Sharing the field among bonds: the XYZ model in a field on a pentagon

Each site has a spin ½ with Pauli matrices X, Y, Z, and a string is a product of these. Enclose the lowest eigenvalue E₀ of
  (a) H = −5X₁X₂ − 5X₁X₅ − 5X₂X₃ − 5X₃X₄ − 5X₄X₅ − 2Z₁ − 2Z₂ − 2Z₃ − 2Z₄ − 2Z₅
  (b) H = −9X₁X₂ − 4Y₁Y₂ − 9X₁X₅ − 4Y₁Y₅ − 9X₂X₃ − 4Y₂Y₃ − 9X₃X₄ − 4Y₃Y₄ − 9X₄X₅ − 4Y₄Y₅ − 12Z₁ − 12Z₂ − 12Z₃ − 12Z₄ − 12Z₅
  (c) H = −9X₁X₂ − Y₁Y₂ − 9X₁X₅ − Y₁Y₅ − 9X₂X₃ − Y₂Y₃ − 9X₃X₄ − Y₃Y₄ − 9X₄X₅ − Y₄Y₅ − 6Z₁ − 6Z₂ − 6Z₃ − 6Z₄ − 6Z₅
  (d) H = −2X₁X₂ − Y₁Y₂ + Z₁Z₂ − 2X₁X₅ − Y₁Y₅ + Z₁Z₅ − 2X₂X₃ − Y₂Y₃ + Z₂Z₃ − 2X₃X₄ − Y₃Y₄ + Z₃Z₄ − 2X₄X₅ − Y₄Y₅ + Z₄Z₅ − 8Z₁ − 8Z₂ − 8Z₃ − 8Z₄ − 8Z₅

Bounds are rounded outwards (lower ones down, upper ones up). Percentages come from the rounded numbers as printed.

(a) Giving each term its own lowest eigenvalue, E₀ ≥ −35. On one bond, ZZ = q = ±1 is conserved, so YY = −qXX and the second Z is q times the first. That leaves two anticommuting strings, so xXX + yYY + zZZ with fields −b and −b′ has the lowest level qz − √((x − qy)² + (b + qb′)²), listed below for q = 1 and then −1. Each site's field may be divided among its bonds so as to raise the total. Split H into the left sides of
  −5X₁X₂ − Z₁ − Z₂ ≥ min(−√(5² + 2²), −√(5² + 0²)) = −√29
  −5X₁X₅ − Z₁ − Z₅ ≥ −√29
  −5X₂X₃ − Z₂ − Z₃ ≥ −√29
  −5X₃X₄ − Z₃ − Z₄ ≥ −√29
  −5X₄X₅ − Z₄ − Z₅ ≥ −√29
So E₀ ≥ −5√29 ≥ −26.9259.

For an upper bound, take these blocks side by side (unnormalized, with Z = 1 on ↑):
  5|↑⟩ + 4|↓⟩ on site 1, with ⟨X₁⟩ = 40/41, ⟨Z₁⟩ = 9/41
  5|↑⟩ + 4|↓⟩ on site 2, with ⟨X₂⟩ = 40/41, ⟨Z₂⟩ = 9/41
  5|↑⟩ + 4|↓⟩ on site 3, with ⟨X₃⟩ = 40/41, ⟨Z₃⟩ = 9/41
  5|↑⟩ + 4|↓⟩ on site 4, with ⟨X₄⟩ = 40/41, ⟨Z₄⟩ = 9/41
  5|↑⟩ + 4|↓⟩ on site 5, with ⟨X₅⟩ = 40/41, ⟨Z₅⟩ = 9/41
A term's mean is the product of its parts' means in the blocks. This gives ⟨H⟩ = −5·(40/41)·(40/41) − 5·(40/41)·(40/41) − 5·(40/41)·(40/41) − 5·(40/41)·(40/41) − 5·(40/41)·(40/41) − 2·(9/41) − 2·(9/41) − 2·(9/41) − 2·(9/41) − 2·(9/41) ≤ −25.9904.

Hence −26.9259 ≤ E₀ ≤ −25.9904, a gap of 3.6% of the trial energy's depth below the spectrum's mean (at 0). Numerically (uncertified) E₀ ≈ −26.0235, so the lower bound has 96% of the slack.

(b) Term by term, E₀ ≥ −125. Split H into the left sides of
  −9X₁X₂ − 4Y₁Y₂ − 6Z₁ − 6Z₂ ≥ min(−√(5² + 12²), −√(13² + 0²)) = −13
  −9X₁X₅ − 4Y₁Y₅ − 6Z₁ − 6Z₅ ≥ −13
  −9X₂X₃ − 4Y₂Y₃ − 6Z₂ − 6Z₃ ≥ −13
  −9X₃X₄ − 4Y₃Y₄ − 6Z₃ − 6Z₄ ≥ −13
  −9X₄X₅ − 4Y₄Y₅ − 6Z₄ − 6Z₅ ≥ −13
So E₀ ≥ −65.

Both values of q tie on every bond, as these fields are tuned to make a product state exact. With ⟨Z⟩ = 2/3 and ⟨X⟩ = √5/3 on every site, ⟨H⟩ = −45·(5/9) − 60·(2/3) = −65. The bounds meet, so E₀ = −65.

(c) Term by term, E₀ ≥ −80. Split H into the left sides of
  −9X₁X₂ − Y₁Y₂ − 3Z₁ − 3Z₂ ≥ min(−√(8² + 6²), −√(10² + 0²)) = −10
  −9X₁X₅ − Y₁Y₅ − 3Z₁ − 3Z₅ ≥ −10
  −9X₂X₃ − Y₂Y₃ − 3Z₂ − 3Z₃ ≥ −10
  −9X₃X₄ − Y₃Y₄ − 3Z₃ − 3Z₄ ≥ −10
  −9X₄X₅ − Y₄Y₅ − 3Z₄ − 3Z₅ ≥ −10
So E₀ ≥ −50.

With ⟨Z⟩ = 1/3 and ⟨X⟩ = 2√2/3 on every site, ⟨H⟩ = −45·(8/9) − 30·(1/3) = −50. The bounds meet, so E₀ = −50.

(d) Term by term, E₀ ≥ −60. Split H into the left sides of
  −2X₁X₂ − Y₁Y₂ + Z₁Z₂ − 4Z₁ − 4Z₂ ≥ min(1 − √(1² + 8²), −1 − √(3² + 0²)) = 1 − √65
  −2X₁X₅ − Y₁Y₅ + Z₁Z₅ − 4Z₁ − 4Z₅ ≥ 1 − √65
  −2X₂X₃ − Y₂Y₃ + Z₂Z₃ − 4Z₂ − 4Z₃ ≥ 1 − √65
  −2X₃X₄ − Y₃Y₄ + Z₃Z₄ − 4Z₃ − 4Z₄ ≥ 1 − √65
  −2X₄X₅ − Y₄Y₅ + Z₄Z₅ − 4Z₄ − 4Z₅ ≥ 1 − √65
So E₀ ≥ 5 − 5√65 ≥ −35.3113.

For an upper bound, take the state with Z₁ = Z₂ = Z₃ = Z₄ = Z₅ = 1. Only products of the fixed strings have nonzero means, so ⟨X₁X₂⟩ = ⟨Y₁Y₂⟩ = ⟨X₁X₅⟩ = ⟨Y₁Y₅⟩ = ⟨X₂X₃⟩ = ⟨Y₂Y₃⟩ = ⟨X₃X₄⟩ = ⟨Y₃Y₄⟩ = ⟨X₄X₅⟩ = ⟨Y₄Y₅⟩ = 0, ⟨Z₁Z₂⟩ = ⟨Z₁Z₅⟩ = ⟨Z₂Z₃⟩ = ⟨Z₃Z₄⟩ = ⟨Z₄Z₅⟩ = 1. This gives ⟨H⟩ = 1 + 1 + 1 + 1 + 1 − 8 − 8 − 8 − 8 − 8 = −35.

Hence −35.3113 ≤ E₀ ≤ −35, a gap of 0.89% of the trial energy's depth below the spectrum's mean (at 0). Numerically E₀ ≈ −35.1915, so the upper bound has 62% of the slack.